Ground-state positivity for a compass model on a graph of five sites and five bonds

Each site has a spin ½ with Pauli matrices X, Y, Z, and a string is a product of these. Without a trial state, bound ⟨O⟩ from below in every ground state, for
  (a) H = Z₁Z₂ + Y₁Y₃ + X₂X₃ + Z₃Z₄ + X₄X₅
    O = −X₂X₃
  (b) H = −Z₁Z₂ − X₁X₃ − Y₂Y₃ − Z₃Z₄ − X₄X₅
    O = Z₁Z₂
  (c) H = −X₁X₂ − Y₁Y₃ − Z₂Z₃ − X₃X₄ − X₄X₅
    O = Y₁Y₃
  (d) H = −X₁X₂ − 3Z₁Z₃ − 3Y₂Y₃ − X₃X₄ − 3Z₄Z₅
    O = Y₂Y₃

Lower bounds are rounded down. Percentages come from the rounded numbers as printed.

(a) No operator A can lower a ground state's energy E₀, so ⟨A†[H, A]⟩ = ⟨A†(H − E₀)A⟩ ≥ 0. Write Re for the Hermitian part. Squares have nonnegative means in any state. A commutator with H has mean 0 in any eigenstate. Take
  A₁ = 5Z₃ + 2iX₂Y₃ − 2iY₁X₃
    [H, A₁] = −4Z₁Y₂Y₃ − 4X₁Z₂X₃ + 10iY₁X₃ − 8Z₃ − 10iX₂Y₃ + 4X₂X₃Z₄ + 4Y₁Y₃Z₄
    Re(A₁†[H, A₁]) = −80 − 16Z₁Z₂ − 66Y₁Y₃ − 66X₂X₃ − 16Z₃Z₄
  A₂ = 5X₂X₃ − 2Z₃Z₄ − 2iZ₁Y₂X₃ + 2iY₁X₂Z₃ − 3iX₂Y₃Z₄
    A₂†A₂ = 46 + 20Z₁Z₂ + 20Y₁Y₃ + 30Z₃Z₄ − 8Z₁Y₂Y₃Z₄ + 12X₂X₃ + 12Z₁Z₂Z₃Z₄
  i[H, Z₁Y₂X₃]/2 = X₂X₃ − Z₁Z₂ − Z₁Y₂Y₃Z₄, whose mean is 0
  i[H, Y₁X₂Z₃]/2 = −X₂X₃ + Y₁Y₃, whose mean is 0
Let W = 2Re(A₁†[H, A₁]) + A₂†A₂ − 8(i[H, Z₁Y₂X₃]/2) + 112(i[H, Y₁X₂Z₃]/2), and compare it with O term by term:
operator | coefficient in W | in 240·O
X₂X₃ | 2·(−66) + 12 − 8 + 112·(−1) = −240 | −240
Z₁Z₂ | 2·(−16) + 20 − 8·(−1) = −4 | 0
Y₁Y₃ | 2·(−66) + 20 + 112 = 0 | 0
Z₃Z₄ | 2·(−16) + 30 = −2 | 0
Z₁Y₂Y₃Z₄ | −8 − 8·(−1) = 0 | 0
Z₁Z₂Z₃Z₄ | 12 | 0
1 | 2·(−80) + 46 = −114 | 0
So 240·O = W + 114 + 4Z₁Z₂ + 2Z₃Z₄ − 12Z₁Z₂Z₃Z₄. As ⟨W⟩ ≥ 0 and no string's mean exceeds 1 in size, ⟨O⟩ ≥ (114 − 4 − 2 − 12)/240 = 2/5 = 0.4.

Numerically (uncertified) the least mean is 0.500, of which the bound proves 80%.

(b) Take
  A₁ = 7Y₂ − 4iZ₁X₂
    [H, A₁] = 14iZ₁X₂ − 8Y₂ + 8Y₁X₂X₃ + 8Z₁Z₂Y₃
    Re(A₁†[H, A₁]) = −112 + 130Z₁Z₂ + 32X₁X₃ + 32Y₂Y₃
  A₂ = 5 − 8Z₁Z₂ + 4iY₁Z₂X₃ − 4iZ₁X₂Y₃
    A₂†A₂ = 121 − 80Z₁Z₂ − 64X₁X₃ − 64Y₂Y₃
Let W = 2Re(A₁†[H, A₁]) + A₂†A₂:
operator | in W | in 180·O
Z₁Z₂ | 2·130 − 80 = 180 | 180
X₁X₃ | 2·32 − 64 = 0 | 0
Y₂Y₃ | 2·32 − 64 = 0 | 0
1 | 2·(−112) + 121 = −103 | 0
So 180·O = W + 103. As ⟨W⟩ ≥ 0, ⟨O⟩ ≥ 103/180 ≥ 0.5722.

Numerically the least mean is 0.667, of which the bound proves 86%.

(c) Take
  A₁ = 5X₃ − 2iY₁Z₃ + 2iZ₂Y₃
    [H, A₁] = −4Z₁X₂Z₃ − 4X₁Y₂Y₃ + 10iY₁Z₃ − 8X₃ − 10iZ₂Y₃ + 4Y₁Y₃X₄ + 4Z₂Z₃X₄
    Re(A₁†[H, A₁]) = −80 + 16X₁X₂ + 66Y₁Y₃ + 66Z₂Z₃ + 16X₃X₄
  A₂ = 9Y₁Y₃ − 3Z₂Z₃ − 3X₃X₄ + 8iZ₁X₂Y₃ − 5iY₁Z₂X₃
    A₂†A₂ = 188 − 144X₁X₂ − 90Z₂Z₃ − 30Y₁Y₃ + 48Z₁X₂Z₃X₄
  i[H, Z₁X₂Y₃]/2 = −Y₁Y₃ + X₁X₂ + Z₁X₂Z₃X₄, whose mean is 0
  i[H, Y₁Z₂X₃]/2 = −Z₂Z₃ + Y₁Y₃, whose mean is 0
  i[H, Y₁Z₃X₄]/2 = Z₁X₂Z₃X₄ + X₃X₄ − Y₁Y₃, whose mean is 0
Let W = 6Re(A₁†[H, A₁]) + A₂†A₂ + 48(i[H, Z₁X₂Y₃]/2) + 306(i[H, Y₁Z₂X₃]/2) − 96(i[H, Y₁Z₃X₄]/2):
operator | in W | in 720·O
Y₁Y₃ | 6·66 − 30 + 48·(−1) + 306 − 96·(−1) = 720 | 720
X₁X₂ | 6·16 − 144 + 48 = 0 | 0
Z₂Z₃ | 6·66 − 90 + 306·(−1) = 0 | 0
X₃X₄ | 6·16 − 96 = 0 | 0
Z₁X₂Z₃X₄ | 48 + 48 − 96 = 0 | 0
1 | 6·(−80) + 188 = −292 | 0
So 720·O = W + 292. Thus ⟨O⟩ ≥ 73/180 ≥ 0.4055.

Numerically the least mean is 0.408, of which the bound proves over 99%.

(d) Take
  A₁ = 5X₃ − 3iY₂Z₃ + 3iZ₁Y₃
    [H, A₁] = −6X₁Z₂Z₃ − 6Y₁X₂Y₃ − 30iZ₁Y₃ − 36X₃ + 30iY₂Z₃ + 6Y₂Y₃X₄ + 6Z₁Z₃X₄
    Re(A₁†[H, A₁]) = −360 + 36X₁X₂ + 258Z₁Z₃ + 258Y₂Y₃ + 36X₃X₄
  A₂ = 9Y₂Y₃ − 6Z₁Z₃ − 3X₃X₄ + 2iX₁Z₂Y₃ − 10iZ₁Y₂X₃ + 4iY₂Z₃X₄
    A₂†A₂ = 246 − 36X₁X₂ − 180Z₁Z₃ − 72X₃X₄ − 144Y₂Y₃ + 12X₁Z₂Z₃X₄ + 16X₁X₂X₃X₄
  i[H, X₁Z₂Y₃]/2 = −Y₂Y₃ + 3X₁X₂ + X₁Z₂Z₃X₄, whose mean is 0
  i[H, Z₁Y₂X₃]/2 = 3Y₂Y₃ − 3Z₁Z₃, whose mean is 0
Let W = 2Re(A₁†[H, A₁]) + A₂†A₂ − 12(i[H, X₁Z₂Y₃]/2) + 112(i[H, Z₁Y₂X₃]/2):
operator | in W | in 720·O
Y₂Y₃ | 2·258 − 144 − 12·(−1) + 112·3 = 720 | 720
X₁X₂ | 2·36 − 36 − 12·3 = 0 | 0
Z₁Z₃ | 2·258 − 180 + 112·(−3) = 0 | 0
X₃X₄ | 2·36 − 72 = 0 | 0
X₁Z₂Z₃X₄ | 12 − 12 = 0 | 0
X₁X₂X₃X₄ | 16 | 0
1 | 2·(−360) + 246 = −474 | 0
So 720·O = W + 474 − 16X₁X₂X₃X₄. Thus ⟨O⟩ ≥ (474 − 16)/720 = 229/360 ≥ 0.6361.

Numerically the least mean is 0.681, of which the bound proves 93%.